Temple and Schur bounds for Fe₂Cu₂ as a butterfly

Sites 1, 2 are Fe³⁺ (s = 5/2); sites 3, 4 are Cu²⁺ (s = 1/2). H = Σ J Sᵢ·Sⱼ over 5 bonds (model values, cm⁻¹):
J = 80 on 1–4
J = 60 on 1–3
J = 50 on 2–3, 2–4
J = 20 on 1–2
Bound E(S), the lowest energy of total spin S, and find the ground state's spin.

Bounds are rounded outwards (lower ones down, upper ones up), and the squared elements w and the terms of Schur's sum are rounded up. Errors and differences come from the printed numbers.

With S(…) summing spins, H is H₀ = 20 S₁·S₂ + 50 S(1,2)·S(3,4) plus V = 10 S₁·S₃ + 30 S₁·S₄. If S(1,2) and S(3,4) have spins a and b, H₀ has Kambe's levels ε = −15 a(a+1) − 25 b(b+1) + 25 S(S+1) − 175. Piece by piece,
  10 S₁·S(3,4) ≥ −10×1×(5/2 + 1) = −35
  20 S₁·S₄ ≥ −20×(1/2)×(5/2 + 1) = −35
Pairs in several pieces get their full J: 20 + 10 = 30 on 1–4. So V ≥ −35 − 35 = −70.

By Weyl, a sector's nth level is at least its nth ε − 70; ρ is this bound for n = 2. Its first Kambe state has ⟨H⟩ = η ≥ E, where each bond of V adds J × projection factors × the dot product of the groups it joins. V's squared elements w to other states follow from 6j symbols, and only nonzero ones are listed. Temple gives E ≥ η − Σw/(ρ − η) if η < ρ. The Schur complement gives E ≥ L if L < ρ and Σ w/(ε − 70 − L) ≤ η − L.

S = 1, 4 multiplets: (a, b) = (2, 1) at ε = −265, (1, 1) at −205, (0, 1) at −175, (1, 0) at −155.
  η = −265 + 10×(1/2)×(1/2)×(−3) + 30×(1/2)×(1/2)×(−3) = −295, and ρ = −275.
  To (1, 1) at −205: w = (10 + 30)²×2/3 < 1067
  To (1, 0) at −155: w = (10 − 30)²×4/3 < 533.4
  Temple: E ≥ −295 − 1600.4/20 ≥ −375.1, worse than Weyl's −335.
  Schur: L = −322.8 works, as 1067/47.8 + 533.4/97.8 ≤ 22.33 + 5.46 = 27.79 ≤ 27.8.

S = 2, 4 multiplets: (a, b) = (3, 1) at ε = −255, (2, 1) at −165, (2, 0) at −115, (1, 1) at −105.
  η = −255 + 10×(1/2)×(1/2)×(−4) + 30×(1/2)×(1/2)×(−4) = −295, and ρ = −235.
  To (2, 1) at −165: w = (10 + 30)²×27/40 = 1080
  To (2, 0) at −115: w = (10 − 30)²×81/80 = 405
  Temple: E ≥ −295 − 1485/60 ≥ −319.8.
  Schur: L = −312.2 works, as 1080/77.2 + 405/127.2 ≤ 13.99 + 3.19 = 17.18 ≤ 17.2.

S = 0, 2 multiplets: (a, b) = (1, 1) at ε = −255, (0, 0) at −175.
  η = −255 + 10×(1/2)×(1/2)×(−2) + 30×(1/2)×(1/2)×(−2) = −275, and ρ = −245.
  To (0, 0) at −175: w = (10 − 30)²×35/16 = 875
  Temple: E ≥ −275 − 875/30 ≥ −304.2.
  Schur: L = −293.2 works, as 875/48.2 ≤ 18.16 ≤ 18.2.

S = 3, 4 multiplets: (a, b) = (4, 1) at ε = −225, (3, 1) at −105, (3, 0) at −55, (2, 1) at −15.
  η = −225 + 10×(1/2)×(1/2)×(−5) + 30×(1/2)×(1/2)×(−5) = −275, and ρ = −175.
  To (3, 1) at −105: w = (10 + 30)²×15/28 < 857.2
  To (3, 0) at −55: w = (10 − 30)²×5/7 < 285.8
  Temple: E ≥ −275 − 1143/100 ≥ −286.5.
  Schur: L = −284.7 works, as 857.2/109.7 + 285.8/159.7 ≤ 7.82 + 1.79 = 9.61 ≤ 9.7.

Diagonalization certifies −310.65 ≤ E(1) ≤ −310.64. Errors from that upper end, relative to η − E ≈ −295 + 310.64 = 15.64, with Schur and Ritz keeping the lowest Kambe states exactly:
  Weyl: ≥ −335 (156%)
  Temple: ≥ −375.1 (412%)
  1 state: ≥ −322.8 (78%), ≤ −295 (100%)
  2 states: ≥ −315.3 (30%), ≤ −306.6 (26%)
  3 states: ≥ −312.2 (10%), ≤ −308.9 (11%)
Second-order perturbation theory, −295 − 1067/60 − 533.4/110 ≈ −317.6, is too low by 45% of η − E.

For other spins Weyl gives E(4) ≥ −245 from (5, 1), E(5) ≥ 5 from (5, 1), E(6) ≥ 305 from (5, 1). That leaves S = 1 and 2 open. With every sector diagonalized, E(1) ≤ −310.64 and any other spin has E ≥ −305.26, so 1 is lowest, by at least 5.38 cm⁻¹.